Weighted clusters for a Kitaev–Heisenberg-type model on the square-octagon lattice, K = (−1, −1), J = 0.2

Spins 1/2 with Pauli matrices σ = (X, Y, Z) sit on the infinite square-octagon lattice (4.8²). Its 2D cell has four sites (A1 to A4), and A3(0,−1) is A3 shifted by (0,−1) cells. Each cell's six bonds form two symmetry classes:
class 1, K₁ = −1: x-bonds A1–A2, A3–A4; y-bonds A1–A4, A2–A3 (making squares)
class 2, K₂ = −1: z-bonds A1–A3(0,−1), A2–A4(1,0) (making dimers)
H = Σ K σᵞᵢσᵞⱼ + J Σ σᵢ·σⱼ counts each bond once, with J = 0.2. Here γ is the bond's own axis. Bound the ground-state energy per site, e.

Bounds are rounded outwards (lower ones down, upper ones up), and a tiny safety margin can shift even round values. Unless stated otherwise, gaps and percentages come from the printed numbers.

Let k₁, k₂ be the means of ⟨σᵞσᵞ⟩ over each class and c₁, c₂ those of ⟨σ·σ⟩ over each class. Then e = −k₁ − 0.5 k₂ + 0.2 c₁ + 0.1 c₂. A symmetry that permutes the bonds' axes permutes X, Y and Z with them, by a rotation that includes time reversal if the permutation is odd. One bond is diagonal in Bell states, with levels 0.4, 1.2, −0.8, −0.8. Term by term, e ≥ −(3/2) × 0.8 = −1.2000.

Any state bounds e from above. These repeat a unit along the given cell vectors, perhaps with commuting or disjoint gates on top, so that interval arithmetic can evaluate them on the infinite lattice.
optimized unit | repeated by | e ≤
four unentangled spins | (1,0) (0,1) | −0.6 + 10⁻⁶
four spins with 6 commuting gates exp(−iθSᶻSᶻ), one a bond, in local axes | (1,0) (0,1) | −0.6853
one 16-site cluster | (2,0) (1,−2) | −0.6921
one 16-site cluster joined by two 4-site gates | (2,0) (1,−2) | −0.6932

For Anderson's cluster bound, spread one cell's total couplings, −4 for k₁, −2 for k₂, 0.8 for c₁ and 0.4 for c₂, over the matching terms in a cluster, to make an operator W. Averaged over its symmetry copies, ⟨W⟩ = 4e in the ground state, so e ≥ λ/4 for its lowest eigenvalue λ. The weights can be tuned, and other terms added with weights that cancel over equivalent places, since neither changes that average. These are six of 41 clusters tried with tuned weights, each the best trade-off of bound and simplicity in its size range, except III, picked as a weaker contrast:
I, A1 with its three neighbours and one further site: A1, A3(0,−1), A2, A4, A3
II, A1 with its three neighbours and three further sites: A1, A3(0,−1), A2, A4, A3, A2(−1,0), A4(1,0)
III, an octagon: A1, A2, A4(1,0), A1(1,0), A3(1,−1), A4(1,−1), A2(0,−1), A3(0,−1)
IV, A1 with its three neighbours and five further sites: A1, A3(0,−1), A2, A4, A3, A2(−1,0), A4(1,0), A2(0,−1), A4(0,−1)
V, A1 with its three neighbours and seven further sites: A1, A3(0,−1), A2, A4, A3, A2(0,−1), A4(0,−1), A1(0,−1), A1(0,1), A2(−1,0), A4(1,0)
VI, A1 with its three neighbours and eight further sites: A1, A3(0,−1), A2, A4, A3, A2(0,−1), A4(0,−1), A1(0,−1), A1(0,1), A2(−1,0), A4(1,0), A3(0,−2)

The table has certified lower bounds on e, with the number of free weights in brackets. The gap is from a row's best bound to the best trial state's energy, relative to that energy's magnitude, 0.6932.
cluster | sites | bonds by class | equal weights | tuned weights | added pair terms | added four-site terms | gap | seconds
I | 5 | 4+1 | −0.8183 | −0.7700 (2) | −0.7508 (6) | −0.7459 (10) | 7.6% | 0.1
II | 7 | 4+3 | −0.7471 | −0.7423 (4) | −0.7419 (19) | not run | 7.0% | 0.4
III | 8 | 4+4 | −0.8811 | none free | none free | none free | 27% | 0.3
IV | 9 | 6+3 | −0.7480 | −0.7255 (6) | −0.7156 (29) | not run | 3.2% | 2
V | 11 | 8+4 | −0.7904 | −0.7212 (10) | −0.7116 (53) | not run | 2.7% | 16
VI | 12 | 8+5 | −0.7559 | −0.7195 (12) | −0.7103 (68) | not run | 2.5% | 34
On VI, tuned weights close 58% of the gap from −0.7559 and added pair terms 15%. The 7 sites of II beat the 8 of III by 0.1392.

Number the sites of VI from 1 to 12. Each row's terms share its weight evenly.
for | terms | equal weight | mean in a ground state of that W | tuned weight
k₁ | 1–3, 1–4 | −1 | 0.432 | −2.2
k₁ | 2–6, 2–7 | −1 | 0.632 | −0.9
k₁ | 3–5, 4–5 | −1 | 0.338 | −0.74
k₁ | 6–8, 7–8 | −1 | 0.619 | −0.16
k₂ | 1–2 | −0.4 | 0.378 | −1.12
k₂ | 3–11, 4–10 | −0.8 | 0.820 | −0.67
k₂ | 5–9 | −0.4 | 0.873 | −0.14
k₂ | 8–12 | −0.4 | 0.439 | −0.07
c₁ | 1–3, 1–4 | 0.2 | 0.021 | 0.54
c₁ | 2–6, 2–7 | 0.2 | 0.354 | 0.18
c₁ | 3–5, 4–5 | 0.2 | −0.174 | 0.07
c₁ | 6–8, 7–8 | 0.2 | 0.358 | 0.01
c₂ | 1–2 | 0.08 | 0.158 | 0.2
c₂ | 3–11, 4–10 | 0.16 | 0.765 | 0.15
c₂ | 5–9 | 0.08 | 0.847 | 0.03
c₂ | 8–12 | 0.08 | 0.185 | 0.02
Equal weights let k₁ be 0.338 on 3–5 but 0.632 on the equivalent 2–6. Tuning gives these two terms the weights −0.37 and −0.45, and both means become 0.489 in a mixture of the tuned W's lowest states. With these rounded weights, interval Cholesky factorization proves W ≥ −2.8789, so e ≥ −0.7198. The table's −0.7195 comes from a separate certificate, with the weights tuned to seven decimals.

That optimum still tells apart operators that the lattice makes equivalent. Added terms equalize the sets (a), (b) and (c) in turn, each the best of up to four tried, using twelve of the 56 further free weights.
set | added terms | mean just before its turn | weight
(a) | X₁X₅, Y₁Y₅ | −0.096 | −0.09
(a) | X₂X₈, Y₂Y₈ | −0.211 | 0.14
(a) | X₃X₄, Y₃Y₄ | −0.091 | −0.06
(a) | X₆X₇, Y₆Y₇ | −0.355 | 0.01
(b) | Z₁Z₈ | 0.343 | −0.05
(b) | Z₁Z₉ | 0.439 | 0.04
(b) | Z₂Z₅ | 0.352 | −0.04
(b) | Z₂Z₁₂ | 0.446 | 0.03
(b) | Z₄Z₁₁, Z₃Z₁₀ | 0.434 | 0.02
(c) | Z₁Z₆, Z₁Z₇ | −0.273 | 0.15
(c) | Z₁Z₁₀, Z₁Z₁₁ | −0.356 | −0.18
(c) | Z₂Z₄, Z₂Z₃ | −0.293 | 0.05
(c) | Z₃Z₉, Z₄Z₉ | −0.313 | 0.01
(c) | Z₅Z₁₁, Z₅Z₁₀ | −0.320 | −0.07
(c) | Z₆Z₁₂, Z₇Z₁₂ | −0.281 | 0.04
The 16 earlier weights are now −2.29, −0.54, −0.96, −0.21, −1.06, −0.68, −0.14, −0.12, 0.65, −0.01, 0.18, −0.02, 0.24, 0.1, 0.03, 0.03. With this rounding, W ≥ −2.8622, so e ≥ −0.7156, a gain of 0.0042. With unrounded weights, the three steps bring 15%, 32% and 53% of the gain. The table's −0.7103 comes from a separate certificate, with all 68 free weights tuned to seven decimals.

The best lower bound is the table's entry for VI with added pair terms, whose certificate isn't printed. So −0.7103 ≤ e ≤ −0.6932, which is 0.0932 to 0.1103 below the unentangled state's −0.6. Diagonalizing 16 sites with periods (2,0) (0,2) gives an uncertified −0.7004.
uncertified mean | optimum of cluster VI | best trial state | difference × coefficient in e
k₁ | 0.5127 | 0.3185 | 0.1942
k₂ | 0.5223 | 0.8006 | −0.1392
c₁ | 0.1944 | −0.2588 | −0.0906
c₂ | 0.2467 | 0.7734 | 0.0527
The last column adds up to 0.0171, which is cluster VI's gap.

Retuning cluster V, without added terms, at other values of J gives these bounds, beside its uncertified means:
J | e ≥ | k₁ | k₂ | c₁ | c₂
−0.4 | −1.2871 | 0.46 | 0.61 | 0.86 | 0.86
−0.2 | −1.0401 | 0.52 | 0.58 | 0.78 | 0.75
0 | −0.8334 | 0.58 | 0.51 | 0.57 | 0.51
0.4 | −0.7142 | 0.46 | 0.33 | −0.06 | −0.33
0.6 | −0.8176 | 0.28 | 0.01 | −0.41 | −0.95
1 | −1.5906 | −0.50 | −0.38 | −1.61 | −1.34
Used as a trial state at another J, the original ground state has energy e + (c₁ + 0.5 c₂)(J − 0.2), which can't be below that row's bound. Since e ≤ −0.6932, J = 0.4 gives c₁ + 0.5 c₂ ≥ (−0.7142 + 0.6932)/0.2 ≥ −0.105 and J = 0 gives c₁ + 0.5 c₂ ≤ (−0.8334 + 0.6932)/(−0.2) ≤ 0.701.